An acceptor in a spherical valence band

The Luttinger parameters are γ₁ = 1 and γ₂ = γ₃ = 0.2. With spin-3/2 matrices J, in effective atomic units, H = 0.75p² − 0.2(p·J)² − 1/r. Enclose E, the lowest level with total angular momentum F = 3/2 and odd parity, in the 3D continuum.

Bounds are rounded outwards (lower ones down, upper ones up), and each ε up to which W ≥ 0 is proved is rounded down. Gaps and percentages come from the printed numbers.

The bands' inverse masses are 0.6 and 1.4. The kinetic energy is ½p·Gp for a 12×12 matrix G, whose symmetric choice has eigenvalues 0.2 (×4), 1.2 (×6) and 2 (×2). The momenta commute, so 0.4iε_abc J_c can be added to G_ab for free, which makes them 0.6 (×10) and 3 (×2).

The kinetic energy is at least 0.3p², and the sector's lowest Coulomb level has n = 2, so E ≥ −1/(2·0.6·2²) ≥ −0.2084. From above, the trial function r e^(−λr) with nℓ = 2p has ⟨H⟩ = 0.34λ² − 0.5λ, and λ = 0.74 gives E ≤ −0.1838.

To prove E ≥ ε, show that H − ε has no negative eigenvalue. For a share t of the kinetic energy, write H − ε = [t(p² + λ²)/2 − 1/r] + W. The bracket is diagonal in the Sturmians, which are Coulomb functions with the common exponent λ and ⟨1/r⟩ = 1. Its entries are tλn − 1, with n = radial nodes + ℓ + 1, so only the first few are negative. W is a sum of squares ‖Xψ‖². Projecting each Xψ on a few Sturmians can only lower it, and leaves a finite matrix (Bazley–Fox).

Take t = 0.59, λ = 0.82 and ε = −0.1984, so that W = ½p·(G − 0.59)p + 0.000042. Drop the last term, which is positive. Let c₁ to c₈ be ψ's coefficients on (nℓ) = 2p, 3p, 4p, 4f, 5p, 5f, 6p, 6f. The bracket is nonnegative on all others, and on these it gives
  −0.0324c₁² + 0.4514c₂² + 0.9352c₃² + 0.9352c₄² + 1.419c₅² + 1.419c₆² + 1.9028c₇² + 1.9028c₈².
Projected on n ≤ 5, the term in p·(G − t)p adds
  0.07253(c₁ + 0.4563c₂ − 0.1107c₃ + 3.745c₄ − 0.1956c₅ + 1.655c₆ − 0.1035c₇ + 0.7021c₈)²
  + 0.08418(c₂ + 0.4506c₃ − 0.2622c₄ − 0.4287c₅ + 3.627c₆ − 0.2269c₇ + 1.539c₈)²
  + 0.07886(c₃ − (8√21/63)c₄ + (2√2/69)c₅ − 0.03578c₆ − 0.5035c₇ + 3.416c₈)²
  + 0.1467(c₄ + 0.3332c₆ − 0.009585c₈)²
  + 0.007487(c₅ − (4√21/21)c₆ + (2√7/7)c₇ − (2√42/7)c₈)²
  + 0.1565(c₆ + (√2/3)c₈)²
  + 0.002050(c₇)²
  + 0.1210(c₈)².
The sum has the diagonal 0.0401, 0.551, 1.03, 2.13, 1.44, 2.90, 1.93, 3.24. Eliminating c₈ down to c₁ gives the pivots 3.24, 1.92, 2.78, 1.44, 2.07, 0.994, 0.502, 0.0032. With no negative pivots, E ≥ −0.1984.

Now every square is projected on n ≤ N + 1. The upper bound is Rayleigh–Ritz's on n ≤ N, with its own λ, and both are checked in interval arithmetic.
N | functions | λ | t | lower | upper | gap/binding | seconds, given λ
2 | 1 | 0.8 | 0.598 | −0.1981 | −0.183 | 0.077 | 0.05
3 | 2 | 0.8 | 0.598 | −0.1974 | −0.183 | 0.073 | 0.04
4 | 4 | 0.8 | 0.598 | −0.19708 | −0.19660 | 0.0024 | 0.05
6 | 8 | 0.8 | 0.598 | −0.196957 | −0.196885 | 3.7e-4 | 0.06
8 | 12 | 0.8 | 0.598 | −0.196931 | −0.1969136 | 8.8e-5 | 0.05
11 | 18 | 0.8 | 0.598 | −0.1969216 | −0.1969170 | 2.3e-5 | 0.05
15 | 26 | 0.8 | 0.598 | −0.19691898 | −0.19691796 | 5.2e-6 | 0.05
21 | 38 | 0.8 | 0.598 | −0.19691826 | −0.196918039 | 1.1e-6 | 0.09
29 | 54 | 0.8 | 0.598 | −0.196918096 | −0.196918047 | 2.5e-7 | 0.1
The binding energy obeys 0.196918047 ≤ −E ≤ 0.196918096, and relative gaps use its lower end. The earlier lower bounds fall short of the best upper one by 5.8% (heaviest mass) and 0.75% (the worked projection).

At N = 11 and λ = 0.8, a small t leaves more Sturmians with tλn < 1, and a large t makes W ≥ 0 fail sooner:
t | 1/(tλ) | W ≥ 0 is proved up to ε = | lower
0.06 | 20.8 | −0.0192 | none found
0.1 | 12.5 | −0.0320 | −0.19707
0.3 | 4.17 | −0.0960 | −0.196969
0.59 | 2.12 | −0.1888 | −0.1969224
0.598 | 2.09 | −0.1914 | −0.1969216

The best Ritz function's moments (uncertified), with the first trial's in brackets, are ⟨1/r⟩ ≈ 0.394 (0.370), ⟨r⟩ ≈ 3.19 (3.38) and ⟨p²⟩ ≈ 0.640 (0.548). The weights of ℓ = 1 and 3 are 0.9736 and 0.0264.

Other levels, bounded the same way:
sector | level | lower | upper | level − E ≥ | ≤
F = 3/2, even | 1 | −0.58543 | −0.58540 | −0.38852 | −0.38848
F = 5/2, odd | 1 | −0.14036 | −0.14034 | 0.05655 | 0.05658
F = 5/2, even | 1 | −0.08615 | −0.08614 | 0.11076 | 0.11078

Varying a factor on γ₂ and γ₃:
factor | binding at least | at most
0.3 | 0.13906 | 0.13907
0.6 | 0.15831 | 0.15833
0.9 | 0.18538 | 0.18539
1 | 0.19691 | 0.19692